A strict-correlation bound on the ground state of two electrons hopping on 7 sites of a simple cubic lattice

A finite lattice model has two spin-polarized electrons, at most one per site. The sites are A (0,0,0), B (0,0,1), C (0,1,1), D (0,0,2), E (1,0,2), F (2,0,2), G (0,0,3). The softened Coulomb pair energy 200/√(r² + 2) is rounded to w = 115, 100, 89, 82, 76, 71, 63, 60 at squared distances r² = 1, 2, 3, 4, 5, 6, 8, 9. A trap 12r² around D gives the rounded site energies v = A 48, B 12, C 24, D 0, E 12, F 48, G 12. With n_i counting the particles on site i, the Hamiltonian is Ĥ = T + Σ v_i n_i + W, where W is the total repulsion and T hops with amplitude −t = −30 along the bonds AB, BC, BD, DE, DG, EF. E₀ is its lowest eigenvalue.

Bounds are rounded outwards (lower ones down, upper ones up). Gaps come from the printed numbers.

The pair energies are
    B   C   D   E   F   G
A 115 100  82  76  63  60
B     115 115 100  76  82
C         100  89  71  76
D             115  82 115
E                 115 100
F                      76

Upper bounds. Without hopping, the best configuration (list of occupied sites) is BG, with repulsion 82 and site energy 24, so E₀ ≤ 106. A trial vector from diagonalizing 21 states gives E₀ ≤ 28.546, with ⟨n⟩ = A 0.17, B 0.53, C 0.25, D 0.40, E 0.30, F 0.09, G 0.26. Gaps are relative to the 77.454 that hopping gains.

Lower bounds. For any potential u, Ĥ = (T + Σ (v_i + u_i) n_i) + (W − Σ u_i n_i). The first part describes free fermions, and is at least the sum of its lowest filled levels, which are rounded down here. The second is classical, and is at least its minimum over the 21 configurations.
1. Take u = 0. The filled levels sum to −51.666 − 15.093 = −66.759. The classical minimum is 60, at AG. So E₀ ≥ −6.759 (gap 46%).
2. Take u = −v, which leaves bare hopping. The filled levels sum to −61.587 − 36.260 = −97.847. The classical minimum is 82 + 24 = 106, at BG. So E₀ ≥ 8.153 (gap 26%).
3. Take the mean field of the trial occupations, Σ_{j≠i} w_ij ⟨n_j⟩, rounded and shifted: u = (11, 0, 19, 20, 19, 4, 4). The filled levels sum to −39.562 − 5.465 = −45.027. The classical minimum is 60 − 15 = 45, at AG. So E₀ ≥ −0.027 (gap 37%).
4. Maximize over u, which is Kohn–Sham theory with the strictly correlated functional, and round: u = (0, 29, 18, 35, 24, 0, 6). The filled levels sum to −25.673 + 4.296 = −21.377. The classical minimum is 82 − 35 = 47, at AD (tied with BE, BF, BG, CD, CE and DF). So E₀ ≥ 25.623 (gap 3.8%).

Before u is rounded, mixtures of the free ground states and of the classical minima share one density, A 0.18, B 0.51, C 0.24, D 0.40, E 0.29, F 0.09, G 0.28 (uncertified; rounding makes them total 1.99). The determinant of the filled levels is itself a trial state, with energy at most 28.9. The gap of 2.923 has two sources: the trial vector lies 0.236 above step 4's sum of levels and 2.687 above its classical minimum. Eight of the vector's likeliest configurations are
configuration | repulsion W | Σu | W − Σu above its minimum | probability
BD | 115 | 64 | 4 | 0.170
BE | 100 | 53 | 0 | 0.160
BG | 82 | 35 | 0 | 0.142
CD | 100 | 53 | 0 | 0.099
AD | 82 | 35 | 0 | 0.069
CE | 89 | 42 | 0 | 0.068
CG | 76 | 24 | 5 | 0.062
AE | 76 | 24 | 5 | 0.045

Changing the hopping, with u optimized anew and each gap relative to that hopping's gain:
t | E₀ ≥, with u = 0 | E₀ ≥, best u | E₀ ≤ | gap
2 | 70.7 | 104.557 | 104.782 | 18%
8 | 58.2 | 91.36 | 93.49 | 17%
20 | 23.9 | 56.73 | 59.83 | 6.7%
30 | −6.8 | 25.623 | 28.546 | 3.8%
80 | −166.5 | −136.11 | −133.00 | 1.3%
200 | −556.3 | −527.10 | −523.87 | 0.51%